Bounds from concavity in the attractive Hubbard model on the triangular tube at n = 1

Spin-½ electrons move on an infinite one-dimensional lattice with sites A, B and C in each cell. Each cell's bonds, with the far end's cell offset in brackets, are of two types:
  α (legs): A–A(1), B–B(1), C–C(1), with t = 1
  β (rungs): A–B, A–C, B–C, with t = 0.7
Each site has four bonds.

  H = −Σ_bonds t T_ij + Σ_sites U d_i,

with T_ij = Σ_σ (c†_iσ c_jσ + h.c.), n_i = n_i↑ + n_i↓ and d_i = n_i↑ n_i↓. Here U = −6. There is n = 1 electron per site, and e is the ground-state energy per site. What do energy bounds at other values of U prove about w = ⟨∂H/∂U⟩ per site, in any ground state at U = −6?

Bounds on e and w are rounded outwards (lower ones down, upper ones up), and a tiny safety margin can shift even round values. Gaps come from the printed numbers.

Here w = ⟨d_i⟩, averaged over equivalent terms. The ground state at U = −6 is a trial state at any other U, so e(U) ≤ e(−6) + (U + 6)w. A lower bound at a larger U therefore limits w from below, and one at a smaller U from above.

Lower bounds come from Anderson's argument. In a symmetry-averaged state equivalent terms have equal means, so one cell of H − μ Σ n_i has the same mean as any cluster operator h with the same total coefficient for each type of term. That mean is at least the lowest level of h over all particle numbers. All sites are equivalent. The coefficients are optimized on the sites A0 B0 A1 B1, and then on A0 B0 C0 A1 B1 C1 A2 B2, there with T_ij and S_i·S_j allowed on further pairs (S_i the spin at i), in 16 s a point. Sites are named by position, so B1 is site B of cell 1. Upper bounds are from matrix-product states of bond dimension up to 56. The gap between the two is given relative to the energy that the upper bound gains over uncorrelated sites, filled at random so as to minimize just the on-site terms.

At U = −6, with sites numbered from 1 as listed, the coefficients on four sites, at μ = −2.58, round to
  h = −3(T_13 + T_24)/2 − 2.1(T_12 + T_34)/2 − 18(d_1 + d_2 + d_3 + d_4)/4 + 7.74(n_1 + n_2 + n_3 + n_4)/4.
With 0, 1, 2, … electrons the lowest levels are about 0.00, −0.62, −3.16, −2.68, −4.432, −3.31, −4.423, −2.51, −2.52. The proved minimum gives e ≥ [−4.4318 − 2.58 × 3]/3 ≥ −4.058.

At U = −12, the coefficients on four sites, at μ = −5.61, round to
  h = −3(T_13 + T_24)/2 − 2.1(T_12 + T_34)/2 − 36(d_1 + d_2 + d_3 + d_4)/4 + 16.83(n_1 + n_2 + n_3 + n_4)/4.
The levels are about 0.00, 1.66, −2.03, 0.31, −3.197, −0.28, −3.198, −0.10, −2.34. The proved minimum gives e ≥ [−3.1981 − 5.61 × 3]/3 ≥ −6.677. A separate certificate, not shown, has less rounded coefficients, and its own minimum over all particle numbers gives −6.676.

The table's other lower bounds, including all those on 8 sites, come from separate certificates that are not shown. Unless stated otherwise, what follows uses the better lower bound in each row.
U | lower bound, 4 sites | lower bound, 8 sites | upper bound | uncorrelated sites | gap
−24 | −12.376 | −12.169 | – | – | –
−18 | −9.486 | −9.229 | – | – | –
−12 | −6.676 | −6.350 | −6.273 | −6.000 | 28%
−9 | −5.331 | −4.966 | – | – | –
−6 | −4.058 | −3.667 | −3.492 | −3.000 | 36%
−4.5 | −3.464 | −3.070 | – | – | –
−3 | −2.912 | −2.523 | −2.258 | −1.500 | 35%
−1.5 | −2.418 | −2.030 | – | – | –
0 | −2.001 | −1.608 | – | – | –

The chords from U = −6 are:
  to −24: w ≤ (−3.492 + 12.169)/18 ≤ 0.483
  to −18: w ≤ (−3.492 + 9.229)/12 ≤ 0.479
  to −12: w ≤ (−3.492 + 6.350)/6 ≤ 0.477
  to −9: w ≤ (−3.492 + 4.966)/3 ≤ 0.492
  to −4.5: w ≥ (−3.070 + 3.492)/1.5 ≥ 0.281
  to −3: w ≥ (−2.523 + 3.492)/3 ≥ 0.323
  to −1.5: w ≥ (−2.030 + 3.492)/4.5 ≥ 0.324
  to 0: w ≥ (−1.608 + 3.492)/6 ≥ 0.314
So 0.324 ≤ w ≤ 0.477, from U = −1.5 and −12. The trial state has 0.439 (uncertified). With four sites the range is 0.248 to 0.494. The short chord to −4.5 is not the best, and over so small a step the gap 0.175 amounts to 0.12 in w.

At U = −12 the best chords go to −9 and −24: w ≥ (−4.966 + 6.273)/3 ≥ 0.435 and w ≤ (−6.273 + 12.169)/12 ≤ 0.492, against 0.480 in the trial state.
At U = −3 the best chords go to 0 and −9: w ≥ (−1.608 + 2.258)/3 ≥ 0.216 and w ≤ (−2.258 + 4.966)/6 ≤ 0.452, against 0.380 in the trial state.
These two ranges overlap, so they do not prove that w changes at all. Concavity also fills in the table: e(−5.25) is at least the average of −3.667 and −3.070, so at least −3.369, and at most −3.492 + 0.75 × (0.477) ≤ −3.134.